Temple's bound for H₉⁸⁺ as a piece of the square lattice

Nuclei 1–9, each of charge 1, are fixed in the xy plane at (0,1), (1,1), (2,0), (2,1), (3,1), (4,1), (4,2), (5,1) and (6,1), in units of 1.5. An electron in ℝ³, at distances r₁, …, r₉ from them, has H = −½Δ − 1/r₁ − … − 1/r₉ in atomic units. We enclose its ground energy E from a trial function's mean ⟨H⟩ and variance σ².

Bounds are rounded outwards (lower ones down, upper ones up), and gaps come from the printed numbers. Each basis's ⟨H⟩ and Eckart's numerator are rounded up, and ρ and Eckart's denominator down.

The point group C₂h makes the sites within {1,9}, {2,8}, {3,7} and {4,6} equivalent. The distances, which the sums use unrounded, are
site | to 1,9 | to 2,8 | to 3,7 | to 4,6 | to 5 | others' charge/distance, summed | ⟨H⟩ in its 1s orbital
1 | 9 | 1.5, 7.5 | 3.35, 6.18 | 3, 6 | 4.5 | 2.09 | −2.51
2 | 1.5, 7.5 | 6 | 2.12, 4.74 | 1.5, 4.5 | 3 | 2.87 | −3.18
3 | 3.35, 6.18 | 2.12, 4.74 | 4.24 | 1.5, 3.35 | 2.12 | 2.81 | −3.19
4 | 3, 6 | 1.5, 4.5 | 1.5, 3.35 | 3 | 1.5 | 3.35 | −3.60
5 | 4.5 (×2) | 3 (×2) | 2.12 (×2) | 1.5 (×2) | – | 3.39 | −3.67

The ground state has no node, so the group leaves it unchanged, and all trial functions below are invariant too. If ρ is at most the next level of that symmetry, then ⟨(H−E)(H−ρ)⟩ ≥ 0, so E ≥ ⟨H⟩ − σ²/(ρ − ⟨H⟩) once ⟨H⟩ < ρ. Birman–Schwinger with N Sturmian shells on each of the 9 sites and a bounded tail certifies these floors under the first three such levels:
N | lowest | second | third | time
2 | −6.90 | −6.80 | −6.73 | 60 ms
4 | −4.51 | −4.05 | −3.75 | 70 ms
6 | −4.11 | −3.51 | −3.10 | 0.1 s
8 | −4.02 | −3.34 | −2.91 | 0.5 s
11 | −3.993 | −3.275 | −2.839 | 3.3 s
So take ρ = −3.28.

As a first trial function u, add up
2e^(−1.5rᵢ²) for i = 2,8;
3e^(−1.5rᵢ²) for i = 3,7;
e^(−0.2rᵢ²) + 8e^(−1.5rᵢ²) for i = 4,6;
2e^(−0.2r₅²) + 10e^(−1.5r₅²).
With T = −½Δ and V = T − H, normalized u has ⟨T⟩ = 0.746, ⟨V⟩ = 4.651, ‖Tu‖² = 1.853, 2⟨Tu,Vu⟩ = 9.226 and ⟨V²⟩ = 23.456. So ⟨H⟩ is in [−3.905, −3.904] and σ² = ‖Hu‖² − ⟨H⟩² ≈ 1.853 − 9.226 + 23.456 − 15.245, from unrounded integrals, is at most 0.838, which gives E ≥ −3.905 − 0.838/0.624 ≥ −5.25.

Now give each site Gaussians with exponents 0.04×2.5ʲ, j = 0–31 for s, 1–10 for p, 1–6 for d and 2–4 for f, and keep their combinations of that symmetry; the interval integrals take 83 s. Temple uses the Ritz vector, and Lehmann's bound is Temple's maximized over the basis, which grows in j or in angular momentum, whichever gives the smaller σ². The split is the percentage of σ² within 0.1 of a site, from 0.1 to 1, and beyond 1 (uncertified).
basis | size | ⟨H⟩ | σ² ≤ | split | Temple | Lehmann | its gap/(−E)
s, j≤3 | 20 | −3.915 | 0.722 | 40/52/8 | −5.06 | −4.96 | 26%
s, j≤6 | 35 | −3.972 | 0.369 | 80/18/2 | −4.51 | −4.46 | 12%
s, j≤10 | 55 | −3.973 | 0.0979 | 63/29/8 | −4.12 | −4.11 | 3.4%
s, j≤15 | 80 | −3.9737 | 0.0426 | 17/65/18 | −4.036 | −4.029 | 1.4%
sp, j≤15 | 160 | −3.9820 | 0.0137 | 54/38/8 | −4.002 | −3.999 | 0.43%
spd, j≤15 | 250 | −3.98266 | 0.00668 | 98/1/1 | −3.9922 | −3.9920 | 0.23%
spd, j≤20 | 275 | −3.98266 | 0.000782 | 86/10/4 | −3.9838 | −3.9838 | 0.029%
spd, j≤25 | 300 | −3.982668 | 0.000190 | 43/41/16 | −3.98294 | −3.98289 | 0.0056%
spdf, j≤25 | 348 | −3.982672 | 0.000115 | 64/26/10 | −3.98284 | −3.98282 | 0.0037%
spdf, j≤31 | 378 | −3.9826729 | 5.07×10⁻⁵ | 19/57/24 | −3.982746 | −3.982728 | 0.0014%
In the last row Temple's bound is 5.07×10⁻⁵/0.703 ≈ 7.2×10⁻⁵ under ⟨H⟩, and beats the Sturmian floor −3.993.

Raising the top exponent from 37253 to 3.6×10⁶ divides σ² by 8.5 and lifts Temple's bound by 0.0084, while the unrounded ⟨H⟩ moves by 7×10⁻⁹. A missing cusp costs variance in proportion to (charge × ψ)² at the site. The best ψ has |ψ| = 0.016 at {1,9}, |ψ| = 0.12 at {2,8}, |ψ| = 0.19 at {3,7}, |ψ| = 0.41 at {4,6} and |ψ| = 0.52 at {5}, which, counting every site, predicts shares of <1%, 4%, 10%, 47% and 38%; within 0.1 of the sites, the row spd, j≤15 has <1%, 4%, 10%, 47% and 39%.

Leaving out some of the 378 functions moves the two unrounded bounds as follows:
left out | ⟨H⟩ rises by | Lehmann falls by
j>10 | 6.2×10⁻⁶ | 0.086
exponents up to 0.1 | 1.1×10⁻⁶ | 5.9×10⁻⁶
p | 0.00032 | 0.0060
d | 0.00039 | 0.0048
f | 4.0×10⁻⁶ | 7.2×10⁻⁵
those on {1,9} | 2.9×10⁻⁵ | 0.00023
those on {2,8} | 0.0017 | 0.0026
those on {3,7} | 0.0047 | 0.031
those on {4,6} | 0.020 | 0.18
those on {5} | 0.014 | 0.027

The second level's floor from N = 4, −4.05, is under E itself and can't serve as ρ. With ρ = −3.51 from N = 6, Temple's last gap would be 0.00011 in place of 7.2×10⁻⁵. Ignoring symmetry, ρ couldn't exceed the first excited level, about −3.706 (uncertified), which would widen the gap at least 2.5-fold. Lehmann's method with two levels under ρ = −2.84 gives E ≥ −3.982707. Its floor for the second level of this symmetry, with the second Ritz value, puts that level in [−3.254266, −3.254179], which is [0.72840, 0.72853] above E. By Eckart's inequality, at most (⟨H⟩ − E)/(ρ − E) ≤ 3.5×10⁻⁵/0.702 ≤ 5.0×10⁻⁵ of the last Ritz vector's squared norm lies outside the true state. Altogether −3.982707 ≤ E ≤ −3.9826729.